Anticommuting sets for the cluster model in a field on an infinite decorated chain of three sites per cell

Each site has a spin ½ with Pauli matrices X, Y, Z, and a string is a product of these. H is the sum of h over all shifts of the site numbers by multiples of 3. Enclose the ground-state energy per cell, e₀, for
  (a) h = −2X₁Z₂ − Z₃Z₄X₅Z₆Z₉ − Z₂Z₅X₆Z₈ − Y₁ − 3Y₂ − 3Y₃
  (b) h = −X₁Z₂ − 4Z₃Z₄X₅Z₆Z₉ − 2Z₂Z₅X₆Z₈ − Y₁ − Y₂ − Y₃
  (c) h = −2X₁Z₂ − Z₃Z₄X₅Z₆Z₉ − 4Z₂Z₅X₆Z₈ − Y₁ − 2Y₂ − 2Y₃

Bounds are rounded outwards (lower ones down, upper ones up). Percentages come from the rounded numbers as printed.

(a) Giving each term its own lowest eigenvalue, e₀ ≥ −11. After averaging the state over shifts, a string and its shifts have the same mean. These terms anticommute:
  X₁Z₂ with Y₁, Y₂
  Z₃Z₄X₅Z₆Z₉ with Y₃, Y₄, Y₅, Y₆, Y₉
  Z₂Z₅X₆Z₈ with Y₂, Y₅, Y₆, Y₈
A sum Σ aP of mutually anticommuting strings squares to Σ a², so it is at least −√(Σ a²). Splitting the terms into such groups,
  −2X₁Z₂ − 3Y₂ ≥ −√(4 + 9) = −√13
  −Y₄ − Z₃Z₄X₅Z₆Z₉ ≥ −√(1 + 1) = −√2
  −3Y₆ − Z₂Z₅X₆Z₈ ≥ −√(9 + 1) = −√10
and e₀ ≥ −√2 − √10 − √13 ≥ −8.1821.

Putting a = ⟨P⟩ gives Σ⟨P⟩² ≤ 1 on any such set. These inequalities can be added with weights, even where the sets overlap. The weighted sets
  2 × {X₁Z₂, Y₁}
  6 × {X₁Z₂, Y₂}
  1 × {Z₂Z₅X₆Z₈, Y₂}
  3 × {Z₂Z₅X₆Z₈, Y₆}
  4 × {Z₃Z₄X₅Z₆Z₉, Y₃}
add up to 8⟨X₁Z₂⟩² + 4⟨Z₃Z₄X₅Z₆Z₉⟩² + 4⟨Z₂Z₅X₆Z₈⟩² + 2⟨Y₁⟩² + 7⟨Y₂⟩² + 7⟨Y₃⟩² ≤ 16. By Cauchy–Schwarz, with each squared coupling divided by its coefficient in that sum,
  ⟨h⟩² ≤ 16·(4/8 + 1/4 + 1/4 + 1/2 + 9/7 + 9/7) = 456/7,
so e₀ ≥ −8.0712.

For an upper bound, take these blocks side by side (unnormalized, with Z = 1 on ↑), repeated every three sites:
  7|↑↑⟩ + (3 + 6i)|↑↓⟩ + (3 + 6i)|↓↑⟩ − 7|↓↓⟩ on sites 1 and 2, with ⟨Y₁⟩ = ⟨Y₂⟩ = 42/47, ⟨Z₂⟩ = 0, ⟨X₁Z₂⟩ = ⟨Z₁X₂⟩ = 21/47
  |↑⟩ + i|↓⟩ on site 3, with ⟨X₃⟩ = ⟨Z₃⟩ = 0, ⟨Y₃⟩ = 1
A term's mean is the product of its parts' means in the blocks. This gives ⟨h⟩ = −2·(21/47) − 42/47 − 3·(42/47) − 3 = −351/47 ≤ −7.4680.

Hence −8.0712 ≤ e₀ ≤ −7.4680, a gap of 8.1% of the trial energy's depth below the spectrum's mean (at 0). A ring of 12 sites gives −7.562 (uncertified).

(b) Term by term, e₀ ≥ −10. Grouping the terms,
  −Y₁ − X₁Z₂ ≥ −√(1 + 1) = −√2
  −Y₂ − 2Z₂Z₅X₆Z₈ ≥ −√(1 + 4) = −√5
  −Y₃ − 4Z₃Z₄X₅Z₆Z₉ ≥ −√(1 + 16) = −√17
and e₀ ≥ −√2 − √5 − √17 ≥ −7.7734.

The weighted sets
  2 × {X₁Z₂, Y₁}
  1 × {X₁Z₂, Y₂}
  6 × {Z₂Z₅X₆Z₈, Y₂}
  7 × {Z₃Z₄X₅Z₆Z₉, Y₃}
  5 × {Z₃Z₄X₅Z₆Z₉, Y₄}
add up to 3⟨X₁Z₂⟩² + 12⟨Z₃Z₄X₅Z₆Z₉⟩² + 6⟨Z₂Z₅X₆Z₈⟩² + 7⟨Y₁⟩² + 7⟨Y₂⟩² + 7⟨Y₃⟩² ≤ 21. By Cauchy–Schwarz,
  ⟨h⟩² ≤ 21·(1/3 + 16/12 + 4/6 + 1/7 + 1/7 + 1/7) = 58,
so e₀ ≥ −√58 ≥ −7.6158.

For an upper bound, start from the uniform mixture with Z₂Z₅X₆Z₈ = Z₃Z₄X₅Z₆Z₉ = 1, repeated every three sites. With c = cos θ and s = sin θ, U = exp(iθG/2) has U†PU = cP + i·sPG if P anticommutes with G. Apply U, with all its repeats, for
  G = Z₃X₄X₅Z₆Z₉, c₁ = 24/25, s₁ = 7/25
Only products of the fixed strings have nonzero means in the starting state, so ⟨X₁Z₂⟩ = ⟨Y₂⟩ = ⟨Y₃⟩ = 0, ⟨Z₃Z₄X₅Z₆Z₉⟩ = c₁ = 24/25, ⟨Z₂Z₅X₆Z₈⟩ = 1, ⟨Y₁⟩ = s₁ = 7/25. This gives ⟨h⟩ = −4·(24/25) − 2 − 7/25 = −6.12.

Hence −7.6158 ≤ e₀ ≤ −6.12, a gap of 24% of the trial energy's depth below the spectrum's mean (at 0). A ring of 12 sites gives −7.183.

(c) Term by term, e₀ ≥ −12. Grouping the terms,
  −2X₁Z₂ − 2Y₂ ≥ −√(4 + 4) = −2√2
  −Y₄ − Z₃Z₄X₅Z₆Z₉ ≥ −√(1 + 1) = −√2
  −2Y₆ − 4Z₂Z₅X₆Z₈ ≥ −√(4 + 16) = −2√5
and e₀ ≥ −3√2 − 2√5 ≥ −8.7148.

The weighted sets
  4 × {X₁Z₂, Y₁}
  2 × {X₁Z₂, Y₂}
  6 × {Z₂Z₅X₆Z₈, Y₂}
  5 × {Z₂Z₅X₆Z₈, Y₆}
  3 × {Z₃Z₄X₅Z₆Z₉, Y₃}
add up to 6⟨X₁Z₂⟩² + 3⟨Z₃Z₄X₅Z₆Z₉⟩² + 11⟨Z₂Z₅X₆Z₈⟩² + 4⟨Y₁⟩² + 8⟨Y₂⟩² + 8⟨Y₃⟩² ≤ 20. By Cauchy–Schwarz,
  ⟨h⟩² ≤ 20·(4/6 + 1/3 + 16/11 + 1/4 + 4/8 + 4/8) = 815/11,
so e₀ ≥ −8.6077.

For an upper bound, start from the state with Y₁ = Y₂ = Y₃ = 1, repeated every three sites. Apply U, with all its repeats, in turn for
  G = Z₂Z₅Z₆Z₈, c₁ = 4/5, s₁ = 3/5
  G = Z₁Z₂, c₂ = 21/29, s₂ = 20/29
Then ⟨X₁Z₂⟩ = s₂ = 20/29, ⟨Z₃Z₄X₅Z₆Z₉⟩ = 0, ⟨Z₂Z₅X₆Z₈⟩ = s₁ = 3/5, ⟨Y₁⟩ = c₂ = 21/29, ⟨Y₂⟩ = c₁³c₂ = 1344/3625, ⟨Y₃⟩ = c₁ = 4/5. This gives ⟨h⟩ = −2·(20/29) − 4·(3/5) − 21/29 − 2·(1344/3625) − 2·(4/5) ≤ −6.8449.

Hence −8.6077 ≤ e₀ ≤ −6.8449, a gap of 26% of the trial energy's depth below the spectrum's mean (at 0). A ring of 12 sites gives −7.610.